Ground state of 14 particles with the Coulomb repulsion 1/r in a 2D Mexican-hat trap

14 identical classical particles move in 2 dimensions, each with the energy U = ρ⁴/4 − ρ² at distance ρ from the centre. Each of the 91 pairs adds v = 1/r, with r the straight-line distance. Enclose the lowest energy E₀ over all configurations.

Bounds, including the cost of any other n, are rounded outwards (lower ones down, upper ones up). Gaps come from the printed bounds, and shares of the gap are rounded so that they add up.

The tangent in r² at r = 2.5 gives v ≥ 0.6 − 0.032r² (rounded outwards). As Σ_pairs r² ≤ 14 Σρ², each particle is left with U − 0.448ρ² ≥ −2.0968, and E₀ ≥ 25.2. A regular 14-gon at ρ = 1.77 has the distances 0.788, 1.536, 2.207, 2.768, 3.189, 3.451, 3.54. Unrounded, they give v = 1.2695, 0.65106, 0.45307, 0.36131, 0.31354, 0.28975, 0.28249, with U = −0.679134, so E₀ ≤ 39.205.

The best of 600 numerical descents (one mirror line), with its particles grouped by ρ, and with distances and energies from the unrounded positions:
particles | ρ | azimuths φ (°) | nearest r | ΣU | Σv within
1 | 1 | 127 | 0.949 | −0.7500 | 0
13 | 1.76 to 1.87 | 0 27 54 81 110 143 172 199 226 253 280 307 333 | 0.81 to 0.92 | −8.3831 | 40.6550
Pairs between rows add 7.6175. The total, verified and rounded up, gives E₀ ≤ 39.140.

Let K(x, x′) = Σ_m K_m(ρ, ρ′) cos m(φ − φ′). If each K_m is a positive semidefinite form in a few functions of ρ, then Σ_ij K, with i = j included, is a sum of squares. Subtracting it and sharing the one-body terms among the pairs gives E₀ ≥ 91 min [v − 2K(x, x′) + W(x) + W(x′)] with W = [U − K(x, x)]/13. With functions adapted to the trial configuration above, a semidefinite program picks K at sampled positions, and the minimum is then bounded rigorously on small cells, and far out by the growth of U. Its dual, the relaxed optimum, is a pair distribution that no configuration need have. The table gives its (uncertified) particle count and mean ρ in zones cut midway between the rows above. Gaps are relative to 14a|v′(a)| = 17.0, with a = 0.822 the median nearest distance.
functions for m = 0, 1, … | relaxed optimum | lower bound | gap | seconds
3 1 1 1 | 0.01 at 0.87, 13.99 at 1.74 | 33.36 | 34% | 5.8
4 2 2 1 1 1 | 0.3 at 0.83, 13.7 at 1.77 | 36.71 | 14% | 6.2
5 3 3 2 2 2 1 1 1 | 1.02 at 1.11, 12.98 at 1.78 | 38.535 | 3.6% | 6.4
6 5 4 4 4 3 3 2 2 2 1 1 1 | 1.14 at 1.12, 12.86 at 1.79 | 39.050 | 0.53% | 12
8 7 6 6 5 5 5 4 4 3 3 3 2 2 2 1 1 1 1 | 1 at 1.01, 13 at 1.78 | 39.124 | 0.094% | 20

A harmonic costs nothing on a thin ring where its own sum vanishes. On the trial's largest row, the unrounded angles give Σ_ij cos m(φ − φ′) = 0.16, 0.06, 0.03, 0.02, 0.01, 0.02, 0.03, 0.07, 0.21, 0.72, 2.9, 14.19, 114.64, 35.98 for m = 1 to 14. Of the best kernel's gap of 0.016 (with shares from unrounded values), 17% is the trial's Σ_ij K, led by m = 1 (6%) and m = 12 (6%). Passing from sampled positions to whole cells loses 65%, and the rest is pairs above the minimum.

The number n of particles with ρ < 1.375 is 1 in the trial and 1 in the best kernel's relaxed optimum. Once n is fixed, pairs with two, one or no particles there can have separate minima. For n = 1 a new kernel gives 13 × 0.430326 + 78 × 0.429917 ≥ 39.127. One more kernel is made for n = 0 and one for n = 2 to 14 together (66 s in all), and each n takes the best bound from any kernel, the earlier ones included:
n | E, at least
0 | 39.189
1 | 39.127
2 | 39.179
3 | 39.256
4 to 14 | 39.337
Every ground state thus has n = 1, and any other n costs at least 0.039 more. In all, 39.127 ≤ E₀ ≤ 39.140, a gap of 0.076% against the tangent's 82%.